Bounds from concavity in the Hubbard model on a branched chain with four sites per cell at n = 1

Spin-½ electrons move on an infinite one-dimensional lattice with sites A, B, C and D in each cell. Each cell's bonds, with the far end's cell offset in brackets, are of four types:
  α: A–C
  β: A–D
  γ: B–D
  δ: D–D(1)
Coordination numbers are 2 for A, 1 for B and C, and 4 for D.

  H = −Σ_bonds t T_ij + Σ_sites (U/2) q_i²,

with T_ij = Σ_σ (c†_iσ c_jσ + h.c.) and q_i = n_i − 1. Here t = 1 and U = 10. There is n = 1 electron per site, and e is the ground-state energy per site. What do energy bounds at other values of U prove about w = ⟨∂H/∂U⟩ per site, in any ground state at U = 10?

Bounds on e and w are rounded outwards (lower ones down, upper ones up), and a tiny safety margin can shift even round values. Gaps come from the printed numbers.

Here w = 0.125⟨q_i² on A⟩ + 0.125⟨q_i² on B⟩ + 0.125⟨q_i² on C⟩ + 0.125⟨q_i² on D⟩, averaged over equivalent terms. The ground state at U = 10 is a trial state at any other U, so e(U) ≤ e(10) + (U − 10)w. A lower bound at a larger U therefore limits w from below, and one at a smaller U from above.

Lower bounds come from Anderson's argument. In a symmetry-averaged state equivalent terms have equal means, so one cell of H has the same mean as any cluster operator h with the same total coefficient for each type of term. That mean is at least the lowest level of h over all particle numbers, or the sum of these if several clusters share h. The coefficients are optimized on the sites A0 B0 C0 D0 (I) and A0 B0 D0 D1 (II), and then on A0 B0 C0 D0 A1 B1 C1 D1, in 4 s a point. Sites are named by position, so B1 is site B of cell 1. Upper bounds are from matrix-product states of bond dimension up to 56. The gap between the two is given relative to the energy that the upper bound gains over uncorrelated sites, filled at random so as to minimize just the on-site terms. These have energy 0.

At U = 10, with sites numbered from 1 as listed, the coefficients on four sites round to
  h on I = −T_13 − 0.56 T_14 + 5.02 q_1² + 5 q_3² − 0.03 q_4².
  h on II = −0.44 T_13 − T_23 − T_34 − 0.02 q_1² + 5 q_2² + 4.46 q_3² + 0.57 q_4².
With 0, 1, 2, … electrons the lowest levels are about 9.99, 3.95, −0.478, −0.483, −0.483, −0.483, −0.478, 3.95, 9.99 on I; 10.01, 4.16, −0.14, −0.959, −0.957, −0.959, −0.14, 4.16, 10.01 on II. The proved minima give e ≥ [−0.4835 − 0.9591]/4 ≥ −0.361. A separate certificate, not shown, has less rounded coefficients, and its own minima over all particle numbers give −0.360.

At U = 20, the coefficients on four sites round to
  h on I = −T_13 − 0.52 T_14 + 9.62 q_1² + 10 q_3² − 0.02 q_4².
  h on II = −0.48 T_13 − T_23 − T_34 + 0.38 q_1² + 10 q_2² + 9.3 q_3² + 0.72 q_4².
The levels are about 19.60, 8.76, −0.250, −0.250, −0.250, −0.250, −0.250, 8.76, 19.60 on I; 20.40, 9.65, 0.75, −0.14, −0.510, −0.14, 0.75, 9.65, 20.40 on II. The proved minima give e ≥ [−0.2501 − 0.5098]/4 ≥ −0.190. A separate certificate with less rounded coefficients gives −0.189.

The table's other lower bounds, including all those on 8 sites, come from separate certificates that are not shown. Unless stated otherwise, what follows uses the better lower bound in each row.
U | lower bound, 4 sites | lower bound, 8 sites | upper bound | gap
0 | −1.307 | −1.295 | – | –
2.5 | −0.862 | −0.824 | – | –
5 | −0.607 | −0.572 | −0.474 | 21%
7.5 | −0.456 | −0.428 | – | –
10 | −0.360 | −0.338 | −0.261 | 30%
15 | −0.249 | −0.235 | – | –
20 | −0.189 | −0.180 | −0.134 | 34%
30 | −0.127 | −0.121 | – | –
40 | −0.095 | −0.092 | – | –

The chords from U = 10 are:
  to 0: w ≤ (−0.261 + 1.295)/10 ≤ 0.104
  to 2.5: w ≤ (−0.261 + 0.824)/7.5 ≤ 0.076
  to 5: w ≤ (−0.261 + 0.572)/5 ≤ 0.063
  to 7.5: w ≤ (−0.261 + 0.428)/2.5 ≤ 0.067
  to 15: w ≥ (−0.235 + 0.261)/5 ≥ 0.005
  to 20: w ≥ (−0.180 + 0.261)/10 ≥ 0.008
  to 30: w ≥ (−0.121 + 0.261)/20 ≥ 0.007
  to 40: w ≥ (−0.092 + 0.261)/30 ≥ 0.005
So 0.008 ≤ w ≤ 0.063, from U = 20 and 5. The trial state has 0.024 (uncertified). With four sites the range is 0.007 to 0.070. The short chord to 15 is not the best, and over so small a step the gap 0.077 amounts to 0.015 in w.

At U = 5 the best chords go to 10 and 2.5: w ≥ (−0.338 + 0.474)/5 ≥ 0.027 and w ≤ (−0.474 + 0.824)/2.5 ≤ 0.140, against 0.072 in the trial state.
At U = 20 the best chords go to 40 and 15: w ≥ (−0.092 + 0.134)/20 ≥ 0.002 and w ≤ (−0.134 + 0.235)/5 ≤ 0.021, against 0.007 in the trial state.
Thus w falls by at least 0.006 from U = 5 to 20. Concavity also fills in the table: e(12.5) is at least the average of −0.338 and −0.235, so at least −0.287, and at most −0.261 + 2.5 × (0.063) ≤ −0.103.